Local energies of the spin-1 Heisenberg J₁–J₂ chain with single-ion anisotropy

Each site n ∈ ℤ has a spin Sₙ of length 1 (ħ = 1), and

H = Σₙ [Sₙ·Sₙ₊₁ − 2 Sₙ·Sₙ₊₂ + 0.5 (Sᶻₙ)²].

Bound the ground-state energy per site, e, by Barta's inequality with Jastrow functions.

Bounds are rounded outwards (lower ones down, upper ones and ⟨H⟩ up). Gaps come from the printed bounds.

Turning S₁, S₃, … by π about z leaves no positive off-diagonal element. The ground state is then nonnegative, so for any ψ > 0, e is an average of the local energy Hψ/ψ per site over configurations, and at least its minimum. For spins of length s and z component m, put ψ = φ Π √binomial(2s, s + m). A step from m to m ± 1 then contributes s ∓ m in place of a square root. In patterns, +, 0 and − are m = 1, 0 and −1.

For φ = 1 the local energy is −0.5 on the repeated pattern +, −3 on 0, −2.75 on +0, −4.5 on +−, −10/3 on +0− and −3.625 on +0+−, and a search of all patterns finds nothing lower than −4.5.

For φ = Πₙ u^((Sᶻₙ)²), lowering Sᶻₙ and raising Sᶻₙ₊₁ multiplies φ by u^(−2Sᶻₙ + 2Sᶻₙ₊₁ + 2); lowering Sᶻₙ and raising Sᶻₙ₊₂, by u^(−2Sᶻₙ + 2Sᶻₙ₊₂ + 2) (with the values before the move).

pattern | local energy | at u = 8/7
+ | −0.5 | −0.5000
0 | −3u² | −3.9184
+0 | −1.75 − u² | −3.0561
+− | −2.5 − 2u⁻² | −4.03125
+0+− | −2.625 − u⁻² | −3.3906

Each piece of the local energy depends on at most three consecutive spins, so a configuration is a path through overlapping words, and the lowest is a cycle. The table shows a few, including the lowest from a search of them all, the pattern +−, so e ≥ −4.03125.

For φ = Πₙ u^((Sᶻₙ)²) v^(SᶻₙSᶻₙ₊₁) w^(SᶻₙSᶻₙ₊₂), lowering Sᶻₙ and raising Sᶻₙ₊₁ multiplies φ by u^(−2Sᶻₙ + 2Sᶻₙ₊₁ + 2) v^(−Sᶻₙ₋₁ + Sᶻₙ − Sᶻₙ₊₁ + Sᶻₙ₊₂ − 1) w^(−Sᶻₙ₋₂ + Sᶻₙ₋₁ − Sᶻₙ₊₂ + Sᶻₙ₊₃); lowering Sᶻₙ and raising Sᶻₙ₊₂, by u^(−2Sᶻₙ + 2Sᶻₙ₊₂ + 2) v^(−Sᶻₙ₋₁ + Sᶻₙ₊₃) w^(−Sᶻₙ₋₂ + Sᶻₙ − Sᶻₙ₊₂ + Sᶻₙ₊₄ − 1).

pattern | local energy | at u = 22/21, v = 11/13, w = 16/15
+ | −0.5 | −0.5000
0 | −u²v⁻¹ − 2u²w⁻¹ | −3.3549
+0 | −0.75 − vw⁻² − u²w⁻¹ | −2.5226
+− | −2.5 − 2u⁻²v³w⁻⁴ | −3.3528
+0−0 | 1.25 − 2u⁻²w³ − v⁻¹w² − u²w⁻¹ | −3.3352

With words of seven spins, the search finds no cycle below the pattern 0, so e ≥ −3.3549.

A matrix-product state of bond dimension 32 gives e ≤ −2.947. Each row below optimizes one factor for every product of z components of its type and of even degree. The factors printed above were simplified, so a row of the same type can do better. A gap is the distance to −2.947 as a fraction of that bound's depth below the infinite-temperature energy of 1/3.

products | factors | e ≥ | gap | some lowest patterns | ⟨H⟩ in ψ | time
one site | 1 | −4.00001 | 32% | 0, +− | −2.653 | 0.01 s
pairs, distance ≤ 1 | 2 | −3.440 | 15% | 0, +−, ++0−−0 | −2.864 | 0.02 s
pairs, distance ≤ 2 | 3 | −3.354 | 12% | 0, +−, ++0−0++−− | −2.843 | 0.03 s
pairs, distance ≤ 3 | 4 | −3.169 | 6.8% | 0, +−, ++−−+0− | −2.904 | 0.2 s
degree ≤ 4, distance ≤ 2 | 8 | −3.292 | 11% | 0, +−, +0−0 | −2.849 | 0.08 s
degree ≤ 4, distance ≤ 3 | 17 | −3.107 | 4.9% | 0, +−, +−00 | −2.905 | 0.8 s

So local energies and that state give −3.107 ≤ e ≤ −2.947. The lower bound comes from the optimized factors of the row “degree ≤ 4, distance ≤ 3”, by a separate certificate that is not printed. For comparison, locally translation-invariant density matrices on five spins give e ≥ −3.063 (0.3 s), a gap of 0.116, which is 1.4 times narrower than the 0.160 of local energies. Altogether, with those density matrices, −3.063 ≤ e ≤ −2.947.